Proving the ground-state spin of a seven-site cluster with 14 bonds as a hopping varies

The seven sites have one orbital each, and the 14 bonds are 1–2–…–7, 1–3, 1–4, 1–5, 1–6, 1–7, 2–5, 3–5 and 3–7. The Hamiltonian is H = −t Σ hᵢⱼ + Σ εᵢnᵢ + U Σ nᵢ↑nᵢ↓, where hᵢⱼ = Σσ (c†ᵢσ cⱼσ + h.c.) hops along a bond. Here t = 1 and U = 12, so energies are in units of t. The site energy εᵢ is −3 on site 1, and 0 elsewhere.

Let H(λ) be this Hamiltonian with the hopping on 3–5 multiplied by λ. E(S) is the finite model's lowest energy with five electrons and total spin S. Which spin is lowest at each point of 0.8 ≤ λ ≤ 1.6?

Lower bounds are rounded down, intervals where the spin is proved are rounded inwards, and those that contain a crossing outwards. Percentages come from the printed intervals.

Values on a grid prove nothing in between, but each E is a minimum of functions linear in λ, and so is concave. It therefore lies above the chord through any two lower bounds, between their points, and below the straight line ⟨H(λ)⟩ of any one trial state, whose slope is that state's hopping energy on the scaled bonds per unit λ. The lower bounds below come from verified Cholesky factorizations (the numbers of multiplets are 490 for S = 1/2 and 224 for S = 3/2; 0.4 s in all), and the lines from the lowest state at each point, rounded upwards.

λ | E(1/2) ≥ | line above E(1/2) | E(3/2) ≥ | line above E(3/2) | other spins ≥
0.8 | −8.4705 | −8.3006 − 0.2121λ | −8.6405 | −8.5194 − 0.1511λ | −6.7495
1.085 | −8.7024 | −7.7438 − 0.8833λ | −8.7021 | −8.3978 − 0.2803λ | −6.7910
1.1 | −8.7157 | −7.7384 − 0.8883λ | −8.7063 | −8.3906 − 0.2869λ | −6.7941
1.6 | −9.1938 | −7.5739 − 1.0124λ | −8.9019 | −8.1203 − 0.4884λ | −6.9432

The lines above E(1/2) from λ = 1.1 and 1.6 meet at λ ≈ 1.32554, at a height of −8.9159. The nearest rival chord, under E(3/2), is at −8.7945 there and clears both ends too, so S = 1/2 on that whole interval. Between λ = 0.8 and 1.085, the chord under E(1/2) minus the line −8.5194 − 0.1511λ above E(3/2) goes from 0.16978 to −0.0190565, which gives S = 3/2 from 0.8 up to 1.056. The points were chosen one at a time, each near the middle of a long stretch that was still open. Using every interval's chords and the lines from its two ends, they decide this much:

point added | proved | share of the range left open
0.8 and 1.6 | S = 3/2 on (0.8, 1.025); S = 1/2 on (1.175, 1.6) | 19%
1.1 | S = 3/2 on (0.8, 1.082); S = 1/2 on (1.0863, 1.6) | 0.54%
1.085 | S = 3/2 on (0.8, 1.0841); S = 1/2 on (1.0849, 1.6) | 0.10%

The quartet and the doublet cross somewhere in 1.0841 ≤ λ ≤ 1.0849. At λ = 1.085 their lines' slopes are −0.2803 and −0.8833, so raising λ favours the doublet.